Bounding an observable with 2-RDM conditions: 6 electrons in 6 orbitals of the nitrite ion with its O1–N and N–O3 bonds stretched to 2.25 Å

The nitrite ion (NO₂⁻, SMILES O=N[O-], with its heavy atoms numbered from the left), with its O1–N and N–O3 bonds stretched from 1.27 to 2.25 Å. It lies in the yz plane. We keep 6 electrons in 6 atom-centred combinations of RHF/6-31G orbitals, and freeze the other 18. They are 1 = p(O3), 2 = pz(N), 3 = py(N), 4 = p(O1→N), 5 = p(O3→N), 6 = px(N).

H = Σ h_pq E_pq + ½ Σ (pq|rs)(E_pq E_rs − δ_qr E_ps), where E_pq = a_p†a_q + b_p†b_q, and a and b annihilate up and down electrons. Our bounds are for this finite model, defined by these rounded integrals, with h_pq = h_qp, (pq|rs) = (qp|rs) = (rs|pq) and all others zero. All energies are in millihartree.
h11 = −2087, h22 = −2250, h33 = −2274, h44 = −1057, h55 = −2154, h66 = −2291, h12 = −4, h13 = 3, h14 = 1, h23 = −14, h24 = −22, h25 = −8, h34 = 54, h35 = −16, h45 = −5
(11|11) = 785, (11|22) = 229, (11|33) = 237, (11|44) = 141, (11|55) = 709, (11|66) = 226, (22|22) = 672, (22|33) = 609, (22|44) = 252, (22|55) = 252, (22|66) = 628, (33|33) = 682, (33|44) = 263, (33|55) = 263, (33|66) = 633, (44|44) = 793, (44|55) = 145, (44|66) = 249, (55|55) = 792, (55|66) = 249, (66|66) = 727
(15|15) = 40, (23|23) = 34, (24|24) = 3, (25|25) = 3, (26|26) = 35, (34|34) = 4, (35|35) = 4, (36|36) = 35, (46|46) = 2, (56|56) = 2
(11|12) = −5, (11|13) = 3, (11|14) = −1, (11|23) = 7, (11|24) = −2, (11|25) = −9, (11|34) = −3, (11|35) = −17, (22|12) = −1, (22|13) = 1, (22|15) = 1, (22|24) = −7, (22|25) = −7, (22|34) = 8, (22|35) = −8, (22|45) = 3, (33|12) = −1, (33|15) = −2, (33|24) = −5, (33|25) = −5, (33|34) = 9, (33|35) = −9, (33|45) = 2, (44|13) = 1, (44|14) = 1, (44|15) = 2, (44|23) = −10, (44|24) = −10, (44|25) = −3, (44|34) = 19, (44|35) = 3, (55|12) = −4, (55|13) = 3, (55|14) = −1, (55|23) = 10, (55|24) = −3, (55|25) = −10, (55|34) = −3, (55|35) = −19, (66|12) = −1, (66|13) = 1, (66|24) = −7, (66|25) = −7, (66|34) = 9, (66|35) = −9, (66|45) = 4
(12|15) = −1, (13|15) = −1, (15|23) = 1, (24|25) = 1, (24|34) = −1, (25|35) = 1, (26|46) = −1, (26|56) = −1, (36|46) = 1, (36|56) = −1, (46|56) = 2

We want two-sided bounds on A = s2, the probability that pz(N) is singly occupied, in the lowest singlet. Which conditions matter for it? The variational 2-RDM (two-electron reduced density matrix) lower bound, or bootstrap, is a semidefinite program. Its unknowns are the one- and two-body moments (expectation values), and it minimizes ⟨H⟩ under conditions that the true state meets. The moments that it finds, the minimizer, need not be those of any state. They can be taken real, and averaged over spin rotations and the changes of orbitals' signs that leave H unchanged. We start with the sum rules ⟨N⟩ = 6, ⟨E_pq N⟩ = 6⟨E_pq⟩ and ⟨S²⟩ = 0, and with ⟨O†O⟩ ≥ 0 for every O that removes two electrons (the P condition), adds two (Q) or moves one (G). To bound A, we minimize ⟨A⟩ or ⟨−A⟩ instead, with the ceiling ⟨H⟩ ≤ −7278.93, which is just above the energy of the trial state. At each step we try further conditions, going on to larger ones, up to a limit, if none gains much. We shortlist them by their results, and from that list keep the cheapest that narrows the range at least two thirds as much as the best. Tables also give the gain in the energy bound.

For orbital 1, say, α1 = a1†a1, β1 = b1†b1, α1′ = 1 − α1, n1 = E11, q1 = n1 − 1, S1 is its spin, and s1 projects on single occupation. A configuration lists the number of electrons in each orbital. We compare with a trial state, here the lowest singlet eigenvector, at −7278.937. Its main configurations, with their weights rounded down, are 111111 58.7%, 112011 13.3%, 121011 9.1%, 110121 3.5%, 111021 3.3%, 120111 3.0%. Numbers are computed in floating point unless they are called proved. Proved bounds are rounded outwards. Unproved energies and gains can be off by 1 in their last digit, as we round them so that they add up. Working uses the printed numbers, an expectation value given without working uses the unrounded moments, and a 0 may be a small number rounded.

The trial state has ⟨A⟩ = 0.8065. Adding λA to H, made Hermitian, would change its energy by λ⟨A⟩ − ½χλ² to second order, with χ = 1.87 per hartree. So actual states with a small extra energy g can shift ⟨A⟩ by about √(2χg). P, Q and G bound the energy by −7301.067, which is g = 22.137 below the ceiling, and that suggests a range of ±0.2877. Diagonalizing H + λA for all λ shows that actual singlet states within that g shift it by −0.3599 and +0.1823 at most.

Step 1. The range is 0.2824 to 0.9819, a width of 0.6995. We always look at the end that is further from the trial state's value. Here that is the lower end, the minimizer of ⟨A⟩. We show a few of the moments, rounded, in units of 10⁻³. We mostly pick ones that differ a lot from the trial state's, or that A or a test below depends on.
moment | meaning | trial state | minimizer
s2 | pz(N) singly occupied | 807 | 282
q1q5 | excess electrons in p(O3) times excess electrons in p(O3→N) | −1 | −61
q2q4 | excess electrons in pz(N) times excess electrons in p(O1→N) | −106 | −269
S2·S6 | spin correlation of pz(N) and px(N) | 186 | 139
S4·S5 | spin correlation of p(O1→N) and p(O3→N) | 110 | −46
E43 | an electron from py(N) to p(O1→N) | −554 | −475
E53 | an electron from py(N) to p(O3→N) | 385 | 409
Against the trial state, the minimizer changes the terms of H that move no electrons by +5.83. Among the others, it saves most on moving an electron from py(N) to p(O3→N) (−7.35), then a pair from pz(N) to py(N) (−5.25), then a pair from pz(N) to px(N) (−4.65).

In the first two steps we search separately for broken equations ⟨[H, E_pq]⟩ = 0, and may reserve a numbered test for one of them, even if other kinds of test promise more. To find the other numbered tests, we scan thousands of simple inequalities at the minimizer, and pick a few that it breaks, favouring short ones with a large estimated gain. For contrast, we sometimes add one that it meets.

(1) An eigenstate's energy doesn't change to first order when py(N) is rotated into pz(N), so ⟨[H, E23]⟩ = 0. We write out the commutator's largest terms, with the moments as plain numbers, and add the others last.
⟨[H, E23]⟩ = ⟨−74 E42 − 46 E43 + 56 E52 − 39 E53 + 19 E52n5 − 10 E53n5 + 9.5 q2q4 + …⟩ = −74(0.4459) − 46(−0.475) + 56(0.301) − 39(0.4091) + 19(0.2183) − 10(0.3188) + 9.5(−0.2688) + 5.49 ≈ −6.35, which is impossible.

(2) Let T = S1 + S4 + S6, the spin of p(O3), p(O1→N) and px(N), and X = s1 + s4 + s6 − 2. If all are singly occupied, X = 1 and a spin is left over, so T² ≥ ¾. Otherwise X ≤ 0. So T² ≥ ¾X.
⟨T² − ¾X⟩ = ⟨3/2 + 2 S1·S4 + 2 S1·S6 + 2 S4·S6⟩ = 1500 + 2(87) + 2(−613) + 2(−152) = 144, so it holds. The trial state gives 268.

(3) The spin of px(N) can couple to pz(N) only while that holds one electron, and S2·S6 is −¾ in a singlet and ¼ in a triplet. So S2·S6 ≤ ¼ s2.
⟨¼ s2 − S2·S6⟩ = ¼(282) − 139 = −68.5, which is impossible. The trial state gives 15.9.

(4) X = q1 + q5, the electrons in p(O3) and p(O3→N) less 2, takes integer values, so X² ≥ X.
⟨X⟩ = ⟨q1 + q5⟩ = 89 + 156 = 245
⟨X²⟩ = ⟨2 − s1 − s5 + 2 q1q5⟩ = 2000 − 908 − 815 + 2(−61) = 155
⟨½X(X − 1)⟩ = ½(155) − ½(245) = −45, which is impossible. The trial state gives 11.

Erdahl's T1 condition is ⟨O†O + OO†⟩ ≥ 0 for any sum O of products of three annihilators. The three-body terms cancel. T2 is like T1, but for products of a creator followed by two annihilators. Braces limit O to some orbitals. Three sets in braces give the orbitals for each of O's three factors. We can ask that a few orbitals have a positive reduced density matrix, with only the electron numbers and spins that the other orbitals can complete. Its higher moments are new unknowns, shared with any other condition on those orbitals. A triangle inequality says that the probabilities of an occupation pattern on three spin orbitals and of its opposite have a nonnegative sum. The Brillouin conditions are ⟨[H, E_pq]⟩ = 0, which holds in any eigenstate.
A condition's cost is its number of Lagrange multipliers: one for an equation or inequality, and r(r + 1)/2 for each spin block with r rows, which makes 2034 for P, Q and G.
To search for good orbitals for a type of condition, we estimate the gains of many choices for the end that we look at, solve with up to three of the most promising, and list the best for that end. Other candidates may just take the orbitals of a numbered test. In all we solve with 18 conditions, and list 10. From a long list like this one we also drop some at random, but never the best of all for that end.
condition | cost | energy gain | least ⟨A⟩ | greatest ⟨A⟩ | width
(3) alone | 1 | 0.000 | 0.3116 | 0.9819 | 0.6703
(2) alone | 1 | 0.000 | 0.2824 | 0.9819 | 0.6995
(1) alone | 1 | 0.000 | 0.2871 | 0.9766 | 0.6895
(4) for every choice of orbitals | 15 | 2.855 | 0.3488 | 0.9754 | 0.6266
density matrix of {2,6} | 15 | 0.001 | 0.3356 | 0.9819 | 0.6463
Brillouin conditions | 15 | 0.000 | 0.2943 | 0.9732 | 0.6789
T1 on {2,3,6} | 37 | 0.013 | 0.3423 | 0.9817 | 0.6394
density matrix of {2,5,6} | 105 | 0.554 | 0.3481 | 0.9809 | 0.6328
T2 on {2,3,5}†{6}{1,2,5} | 216 | 0.676 | 0.3232 | 0.9801 | 0.6569
all triangle inequalities | 440 | 0.000 | 0.3156 | 0.9813 | 0.6657
The Brillouin conditions close 0% of the energy gap, and 3% of the range. We keep (4) for every choice of orbitals.

Step 2. We look at the lower end, the minimizer of ⟨A⟩.
moment | meaning | trial state | minimizer
s2 | pz(N) singly occupied | 807 | 349
q2q6 | excess electrons in pz(N) times excess electrons in px(N) | 0 | −134
S4·S5 | spin correlation of p(O1→N) and p(O3→N) | 110 | −42
E53 | an electron from py(N) to p(O3→N) | 385 | 475
E62² | a pair from pz(N) to px(N) | 0 | −105

(5) This tests a diagonal element of T1 on pz(N) and px(N), with u = a2a6b6, writing (u,v) for ⟨u†v + vu†⟩.
(u,u) = ⟨α2α6β6 + α2′α6′β6′⟩ = ⟨1 − α2 − α6 − β6 + α2α6 + α2β6 + α6β6⟩ = 1000 − 623 − 497 − 497 + 321 + 233 + 30 = −33, which is impossible. The trial state gives 0.

(6) An orbital that is empty or doubly occupied acts as a spin ½ (Anderson's pseudospin), which adding a pair flips. W = ¼[(n2 − 1)(n6 − 1) + (E26² + E62²)] is a product of the pseudospins of pz(N) and px(N). It is ¼ or −¾ if neither is singly occupied, and otherwise 0. So W ≥ −¾(1 − s6).
⟨¾(1 − s6) + W⟩ = ⟨¾ − ¾ s6 + ¼ q2q6 + ½ E62²⟩ = 750 − ¾(935) + ¼(−134) + ½(−105) ≈ −37, which is impossible. The trial state gives 0.

We solve with 16 conditions, and list 8.
condition | cost | energy gain | least ⟨A⟩ | greatest ⟨A⟩ | width
(5) alone | 1 | 0.005 | 0.3812 | 0.9754 | 0.5942
(6) alone | 1 | 0.000 | 0.3667 | 0.9754 | 0.6087
density matrix of {2,6} | 15 | 0.005 | 0.3938 | 0.9754 | 0.5816
Brillouin conditions | 15 | 0.468 | 0.3725 | 0.9637 | 0.5912
T2 on {2,6} | 39 | 0.000 | 0.3532 | 0.9754 | 0.6222
T2 on {6}†{4,5}{1,2,3,4,5} | 164 | 2.203 | 0.3936 | 0.9700 | 0.5764
T1 on {2,3,5,6} | 220 | 1.902 | 0.4293 | 0.9728 | 0.5435
T1 on {3,5}{2,3,4}{3,4,6} | 345 | 3.335 | 0.4245 | 0.9660 | 0.5415
We keep T1 on {2,3,5,6}.

Step 3. We look at the lower end, the minimizer of ⟨A⟩.
moment | meaning | trial state | minimizer
s2 | pz(N) singly occupied | 807 | 429
S1·S6 | spin correlation of p(O3) and px(N) | −570 | −644
S4·S5 | spin correlation of p(O1→N) and p(O3→N) | 110 | −44
S5·S6 | spin correlation of p(O3→N) and px(N) | −340 | −207
E53 | an electron from py(N) to p(O3→N) | 385 | 487

(7) This tests the amplitude for moving an electron from pz(N) to p(O3→N) with the T1 operators u = a1b5a6, v = a1b2a6 and w = b1a5a6.
(u,u) = ⟨α1β5α6 + α1′β5′α6′⟩ = ⟨1 − α1 − β5 − α6 + α1β5 + α1α6 + β5α6⟩ = 38
(v,v) = ⟨α1β2α6 + α1′β2′α6′⟩ = ⟨1 − α1 − β2 − α6 + α1β2 + α1α6 + β2α6⟩ = 19
(w,w) = ⟨β1α5α6 + β1′α5′α6′⟩ = ⟨1 − β1 − α5 − α6 + β1α5 + β1α6 + α5α6⟩ = 329
(u,v) = ⟨−b5†b2 + b5†b2α1 + b5†b2α6⟩ = 19
(u,w) = ⟨−a1†b5†b1a5⟩ = 118
(v,w) = ⟨−a5†b1†b2a1⟩ = −14
For O = 3u − 2v − w, (O,O) = 9(38) + 4(19) + 329 − 12(19) − 6(118) + 4(−14) = −245, which is impossible. The trial state gives 663.

T2′ extends T2 by letting each of its two squares add its own single annihilators, on any of the same orbitals, to O. Doublet or quartet limits O to that spin.
We solve with 22 conditions, and list 10.
condition | cost | energy gain | least ⟨A⟩ | greatest ⟨A⟩ | width
(7) with any coefficients | 6 | 0.000 | 0.4331 | 0.9728 | 0.5397
Brillouin conditions | 15 | 0.558 | 0.4617 | 0.9598 | 0.4981
T1 on {1,2,5,6} | 220 | 0.083 | 0.4362 | 0.9713 | 0.5351
quartet T2 on {2,3,4,5} | 300 | 0.509 | 0.4440 | 0.9696 | 0.5256
density matrices of {1,5,6}, {2,3,4} and {3,4,5} | 315 | 2.545 | 0.4745 | 0.9609 | 0.4864
T2′ on {1,2,4}†{5}{1,2,3,5} | 541 | 0.797 | 0.4460 | 0.9707 | 0.5247
quartet T2 on {1,2,3,5}†{1,3,4,5}{2,3,4,5} | 820 | 2.217 | 0.4778 | 0.9640 | 0.4862
density matrix of {1,3,4,5} | 860 | 8.940 | 0.6022 | 0.9453 | 0.3431
T1 on {1,2,3,4,5} | 875 | 8.407 | 0.5235 | 0.9351 | 0.4116
T2′ on {1,2,5}†{2,3}{2,3,4,5} | 1201 | 2.327 | 0.4640 | 0.9611 | 0.4971
We keep the density matrix of {1,3,4,5}.

Step 4. We look at the lower end, the minimizer of ⟨A⟩. The unit is now 10⁻⁴.
moment | meaning | trial state | minimizer
s2 | pz(N) singly occupied | 8065 | 6022
S1·S2 | spin correlation of p(O3) and pz(N) | −2983 | −1686
S4·S5 | spin correlation of p(O1→N) and p(O3→N) | 1103 | 224
E42 | an electron from pz(N) to p(O1→N) | 4483 | 5438
E43q6 | an electron from py(N) to p(O1→N), times excess electrons in px(N) | 0 | 264

(8) This tests the amplitude for moving an electron from py(N) to p(O1→N) with the T1 operators u = a3a6b6 and v = a4a6b6.
(u,u) = ⟨α3α6β6 + α3′α6′β6′⟩ = ⟨1 − α3 − α6 − β6 + α3α6 + α3β6 + α6β6⟩ = 5
(v,v) = ⟨α4α6β6 + α4′α6′β6′⟩ = ⟨1 − α4 − α6 − β6 + α4α6 + α4β6 + α6β6⟩ = 83
(u,v) = ⟨−a4†a3 + a4†a3α6 + a4†a3β6⟩ = 132
For O = 2u − v, (O,O) = 4(5) + 83 − 4(132) = −425, which is impossible. The trial state gives 0.

The stability condition is ⟨[O†, [H, O]]⟩ ≥ 0 for every combination O of the E_pq, which keeps N and S and so can't lower the energy.
We solve with 13 conditions, and list 8.
condition | cost | energy gain | least ⟨A⟩ | greatest ⟨A⟩ | width
Brillouin conditions | 15 | 0.178 | 0.6145 | 0.9298 | 0.3153
T1 on {3,4,6} | 37 | 0.002 | 0.6030 | 0.9453 | 0.3423
density matrix of {3,4,6} | 105 | 0.017 | 0.6034 | 0.9449 | 0.3415
density matrices of {1,2,6}, {1,5,6} and {2,4,5} | 315 | 2.209 | 0.6231 | 0.9215 | 0.2984
stability condition | 666 | 0.000 | 0.6022 | 0.9453 | 0.3431
T2′ on {1,2,4,5}†{6}{1,2,5} | 673 | 0.957 | 0.6246 | 0.9356 | 0.3110
T1 on {2,3,5}{1,2,4,5}{1,3,4,5} | 796 | 5.225 | 0.6651 | 0.8939 | 0.2288
density matrix of {1,2,4,5} | 860 | 5.985 | 0.6883 | 0.8815 | 0.1932
We keep T1 on {2,3,5}{1,2,4,5}{1,3,4,5}.

For comparison, we add whole conditions to P, Q and G in place of ours.
condition | cost | energy gap | width | width with the Brillouin conditions too
all of T1 | 2695 | 11.131 | 0.4322 | 0.3886
all of T2′ | 30201 | 4.607 | 0.3007 | 0.2712

For the conditions that we kept, the Lagrange multipliers write A and −A as constants plus terms with nonnegative expectation values (sum-of-squares certificates, too long to print). Rounding them and the trial state, checking in exact arithmetic and rounding the result outwards proves 0.6651 ≤ ⟨A⟩ ≤ 0.8940.